Moment hierarchy for the spin-1 Heisenberg model on a four-coordinated trigonal net, J = (1, 1, 1)

Spins 1 sit on an infinite four-coordinated trigonal net. Its 3D cell has twelve sites (A1 to A12), and A10(−1,0,0) is A10 shifted by (−1,0,0) cells. Each cell's 24 bonds form three symmetry classes:
class 1, J₁ = 1: A1–A7, A2–A8, A3–A11, A4–A9, A5–A10(−1,0,0), A6–A12 (making dimers)
class 2, J₂ = 1: A1–A3, A2–A5(1,0,−1), A4–A6(0,−1,0), A7–A11(0,1,0), A8–A10, A9–A12(1,−1,0) (making dimers)
class 3, J₃ = 1: A1–A2, A1–A6(0,0,−1), A2–A4(0,0,−1), A3–A4, A3–A5, A5–A6, A7–A8(−1,0,0), A7–A12, A8–A9(0,1,−1), A9–A11(0,0,1), A10–A11, A10–A12(1,−1,0) (making hexagons)
H = Σ J Sᵢ·Sⱼ counts each bond once, with ħ = 1. Bound the ground-state energy per site, e.

Bounds and proved ranges are rounded outwards (lower ends down, upper ends up), and a tiny safety margin can shift even round values. Gaps and percentages come from the printed numbers.

Let c₁, c₂, c₃ be the means of ⟨S·S⟩ over each class. Then e = 0.5 c₁ + 0.5 c₂ + c₃. Squares give a first bound. Their four-spin terms cancel by S×S = iS, and an unbonded pair is given its extreme S·S.
Let S be A1's spin, and L₁ the spin of A7, L₂ the spin of A3 and L₃ the sum over A2, A6(0,0,−1). For U = −5S − L₁ − L₂ − L₃ + iS×(L₁ + L₂ + L₃) and V = 5 + S·(L₁ + L₂ + L₃),
  0 ≤ U†·U + V² = 75 + 27S·L₁ + 27S·L₂ + 27S·L₃ + 3L₁² + 6L₁·L₂ + 6L₁·L₃ + 3L₂² + 6L₂·L₃ + 3L₃².
On average S·L₁ = c₁, S·L₂ = c₂, S·L₃ = 2c₃, L₁² = 2, L₁·L₂ ≤ 1, L₁·L₃ ≤ 2, L₂² = 2, L₂·L₃ ≤ 2 and L₃² ≤ 6, so 27c₁ + 27c₂ + 54c₃ ≥ −135.
Multiplying by 1/54 gives e ≥ −2.5000.

Any state bounds e from above. These repeat a unit along the given cell vectors, perhaps with commuting or disjoint gates on top, so that interval arithmetic can evaluate them on the infinite lattice.
optimized unit | repeated by | e ≤
twelve unentangled spins | (1,0,0) (0,1,0) (0,0,1) | −2 + 10⁻⁶
twelve spins with 24 commuting gates exp(−iθSᶻSᶻ), one a bond, in local axes | (1,0,0) (0,1,0) (0,0,1) | −2.2649
one 10-site, one 8-site and one 6-site cluster | (1,0,0) (0,1,0) (0,0,2) | −2.1511
one 8-site and one 4-site cluster joined by four 3-site gates | (1,0,0) (0,1,0) (0,0,1) | −2.2446

The matrix ⟨P†Q⟩ over any list of operators is positive semidefinite in every state. A ground state averaged over symmetries keeps its energy, so entries can be equated under translations and 12 point operations, and many vanish or coincide by spin symmetries and time reversal. Optimizing over the remaining entries, or moments, is a semidefinite program, whose dual certificate is verified in interval arithmetic. The list is centred on A1, with 1 included, and reach is the sum of an operator's sites' distances from the centre, in bonds. For example, with A1, A7, A3 as sites 0 to 2, the matrix's real part, summed over components, includes
P \ Q | S₀ | S₁ | S₂ | iS₀×S₁ | iS₀×S₂
S₀ | 2 | c₁ | c₂ | −c₁ | −c₂
S₁ | c₁ | 2 | ⟨S₁·S₂⟩ | c₁ | 0
S₂ | c₂ | ⟨S₁·S₂⟩ | 2 | 0 | c₂
iS₀×S₁ | −c₁ | c₁ | 0 | 4 − c₁ − ⟨(S₀·S₁)²⟩ | 2⟨S₁·S₂⟩ − Re⟨(S₀·S₁)(S₀·S₂)⟩
iS₀×S₂ | −c₂ | 0 | c₂ | 2⟨S₁·S₂⟩ − Re⟨(S₀·S₁)(S₀·S₂)⟩ | 4 − c₂ − ⟨(S₀·S₂)²⟩

rung | operators added (how many) | moments | e ≥ | relative gap to −2.2649 | uncertified c₁, c₂, c₃ | seconds
1 | Sᵢ to reach 1 (5) | 9 | −4.0001 | 77% | −2.00, −2.00, −2.00 | <0.1
2 | Sᵢ to reach 3 (44) | 164 | −4.0001 | 77% | −2.00, −2.00, −2.00 | <0.1
3 | Sᵢ·Sⱼ on bonds to reach 3 (16) | 245 | −4.0001 | 77% | −2.00, −2.00, −2.00 | <0.1
4 | Sᵢ×Sⱼ on bonds to reach 3 (16) | 389 | −2.4119 | 6.5% | −1.21, −1.21, −1.21 | <0.1
5 | rank-2 SᵢSⱼ on bonds to reach 3 (16) | 389 | −2.4118 | 6.5% | −1.21, −1.21, −1.21 | <0.1
6 | products of spins two steps apart to reach 2 (54) | 1034 | −2.3611 | 4.2% | −1.18, −1.18, −1.18 | 0.5
7 | three-spin products to reach 2 (24) | 1274 | −2.3580 | 4.1% | −1.18, −1.18, −1.18 | 0.8
8 | Sᵢ to reach 4 (94); Sᵢ·Sⱼ on bonds to reach 5 (52); Sᵢ×Sⱼ on bonds to reach 5 (52); rank-2 SᵢSⱼ on bonds to reach 5 (52) | 4251 | −2.3434 | 3.5% | −1.17, −1.17, −1.17 | 19
Rank 2 is the symmetric traceless part of the tensor product, and pairs two steps apart get all three products. Three-spin products live on connected triples, as Sᵢ(Sⱼ·Sₖ) and Sᵢ·(Sⱼ×Sₖ). The levels of a two-arm star require 2c₃ ≥ −3, but rungs 1, 2 and 3 have −4.00, −4.00 and −4.00. Rung 4 has −2.42.

Starting from rung 7's −2.3580, each group of operators is either dropped or extended by one shell, and the extensions' gains were used to choose rung 8:
operators | e ≥ if dropped | next reach (how many) | moments | e ≥ if extended
Sᵢ | −2.5143 | 4 (94) | 2388 | −2.3496
Sᵢ·Sⱼ on bonds | −2.3868 | 5 (52) | 1895 | −2.3580
Sᵢ×Sⱼ on bonds | −2.4459 | 5 (52) | 2516 | −2.3501
rank-2 SᵢSⱼ on bonds | −2.3580 | 5 (52) | 3137 | −2.3580
products of spins two steps apart | −2.3975 | not run | – | –
three-spin products | −2.3611 | 3 (72) | 2456 | −2.3564
Dropping Sᵢ costs most, 0.1563 or 168% of that rung's gap. Of the extensions that were run, that of Sᵢ gains most, 0.0084 or 9.0% of that rung's gap.

Rung 8 raises the −2.5000 worked out above to −2.3434, with a separate certificate that isn't printed. So −2.3434 ≤ e ≤ −2.2649, which is 0.2649 to 0.3434 below the unentangled state's −2. Quantum Monte Carlo on 768 sites at temperature 1/20 gives an uncertified −2.3037 ± 0.0004, 51% of the way from the lower bound to the upper. Minimizing and maximizing a mean under rung 7 and e ≤ −2.2649 bounds it too.
symmetry-averaged mean | rung 8, uncertified | best trial state | proved range
c₁ | −1.173 | −1.132 | −1.481 to −0.786
c₂ | −1.171 | −1.132 | −1.481 to −0.793
c₃ | −1.172 | −1.132 | −1.333 to −0.932
S·S on A1–A8 (2 steps) | 0.881 | not run | 0.576 to 0.995
S·S on A1–A11 (2 steps) | 0.878 | not run | 0.539 to 0.997
S·S on A1–A9(0,1,−1) (3 steps) | −0.880 | not run | −1.272 to −0.356
S·S on A1–A10(−1,0,0) (3 steps) | −0.868 | not run | not run
S·S on A1–A12(0,−1,0) (4 steps) | 0.857 | not run | not run

At other values of the spin S, rung 7 and a state with commuting gates, its repeating unit and angles chosen afresh for each row, give these bounds, beside the rung's uncertified means, all divided by S²:
S | e/S² ≥ | e/S² ≤ | relative gap | c₁ | c₂ | c₃ | S·S on A1–A8
1/2 | −2.7611 | −2.5578 | 7.9% | −1.38 | −1.38 | −1.38 | 0.78
3/2 | −2.2335 | −2.1734 | 2.8% | −1.12 | −1.12 | −1.12 | 0.93
2 | −2.1733 | −2.1288 | 2.1% | −1.09 | −1.09 | −1.09 | 0.95
5/2 | −2.1377 | −2.1024 | 1.7% | −1.07 | −1.07 | −1.07 | 0.96
3 | −2.1143 | −2.0850 | 1.4% | −1.06 | −1.06 | −1.06 | 0.96